Rydberg blockade on a ring of 28, at detuning Δ = 0

28 atoms are numbered around a ring, and atoms up to three places apart are blockaded. No such pair may be doubly excited. In units of half the Rabi frequency, H = −Σ σˣᵢ − Δk on the allowed configurations, where k counts excited atoms and Δ = 0. Bound the lowest energy E₀.

Bounds, including those on Hψ/ψ, ⟨k⟩ and the cliques' levels, are rounded outwards (lower ones down, upper ones up). Widths come from the printed bounds.

Keeping the blockade only inside the cliques {1,2,3,28}, {4,5,6,7}, {8,9,10,11}, {12,13,14,15}, {16,17,18,19}, {20,21,22,23}, {24,25,26,27} enlarges the space, which can only lower the energy. Each clique is then a superatom whose drive grows as √size, with lowest level −√4 = −2, so E₀ ≥ −7×2 = −14.

Off-diagonal elements are ≤ 0, so E₀ ≥ min Hψ/ψ for any ψ > 0 (Barta). The N(k) configurations with k excitations leave at most F(k) atoms free to be excited. Take ψ = 0.5ᵏ. Then Hψ/ψ (last column) is lowest for an excited set that leaves the most free:
k | N | such a set | its free atoms | F | −k/0.5 − 0.5F ≥
0 | 1 | {} | {1…28} | 28 | −14
1 | 28 | {1} | {5…25} | 21 | −12.5
2 | 294 | {1,5} | {9…25} | 17 | −12.5
3 | 1428 | {1,5,9} | {13…25} | 13 | −12.5
4 | 3185 | {1,5,9,13} | {17…25} | 9 | −12.5
5 | 2772 | {1,5,9,13,17} | {21…25} | 5 | −12.5
6 | 588 | {1,5,9,13,17,21} | {25} | 1 | −12.5
7 | 4 | {1,5,9,13,17,21,25} | {} | 0 | −14
So this ψ gives E₀ ≥ −14.00. From above, ψ = 0.4ᵏ weights the rows by N×0.16ᵏ, mostly k = 0 (4.7%), k = 1 (21.1%), k = 2 (35.4%), k = 3 (27.5%), k = 4 (9.8%) and k = 5 (1.4%). The unrounded weights give ⟨k⟩ ≥ 2.209, so E₀ ≤ −(2/0.4)⟨k⟩ ≤ −11.04.

Now let ψ be any function of k. Barta gives E₀ ≥ −12.53 if every ratio r(k) = ψ(k+1)/ψ(k) has F(k)r(k) ≤ 12.53 − k/r(k−1). Rounding each down:
  r(0) = 12.53/28 → 0.4475
  r(1) = (12.53 − 1/0.4475)/21 → 0.4902
  r(2) = (12.53 − 2/0.4902)/17 → 0.497
  r(3) = (12.53 − 3/0.497)/13 → 0.4995
  r(4) = (12.53 − 4/0.4995)/9 → 0.5024
  r(5) = (12.53 − 5/0.5024)/5 → 0.5155
  r(6) = (12.53 − 6/0.5155)/1 → 0.8908
and finally 12.53 − 7/0.8908 ≈ 4.7 ≥ 0. This is a tridiagonal eigenproblem with squared off-diagonals (k+1)F(k) = 28, 42, 51, 52, 45, 30, 7. Rayleigh's upper bound replaces F(k) by its mean (k+1)N(k+1)/N(k), giving 28, 2²×294/28 ≈ 42.0, 3²×1428/294 ≈ 43.7, 4²×3185/1428 ≈ 35.7, 5²×2772/3185 ≈ 21.8, 6²×588/2772 ≈ 7.64, 7²×4/588 ≈ 0.333.

Barta's and Rayleigh's bounds, each optimized separately, with parameters counted after symmetry and widths relative to the 11.1228 that driving provably gains:
  ψ(k), from the two tridiagonal eigenvalues (7 parameters): [−12.5216, −11.0734], 13%
  × a factor per free atom (8 parameters): [−11.3215, −11.1193], 1.8%
  × pair factors at distance 2 in the blockade graph (10 parameters): [−11.2067, −11.1206], 0.77%
  eigenvector (all 8300 configurations): [−11.1229, −11.1228]

Elsewhere ψ(k) gives [−5.41, −5.29] at Δ = −4, [−20.29, −17.13] at Δ = 2 and [−140.36, −140.01] at Δ = 20. For large Δ the ends approach −7Δ − 7/Δ and −7Δ − 0.333/Δ.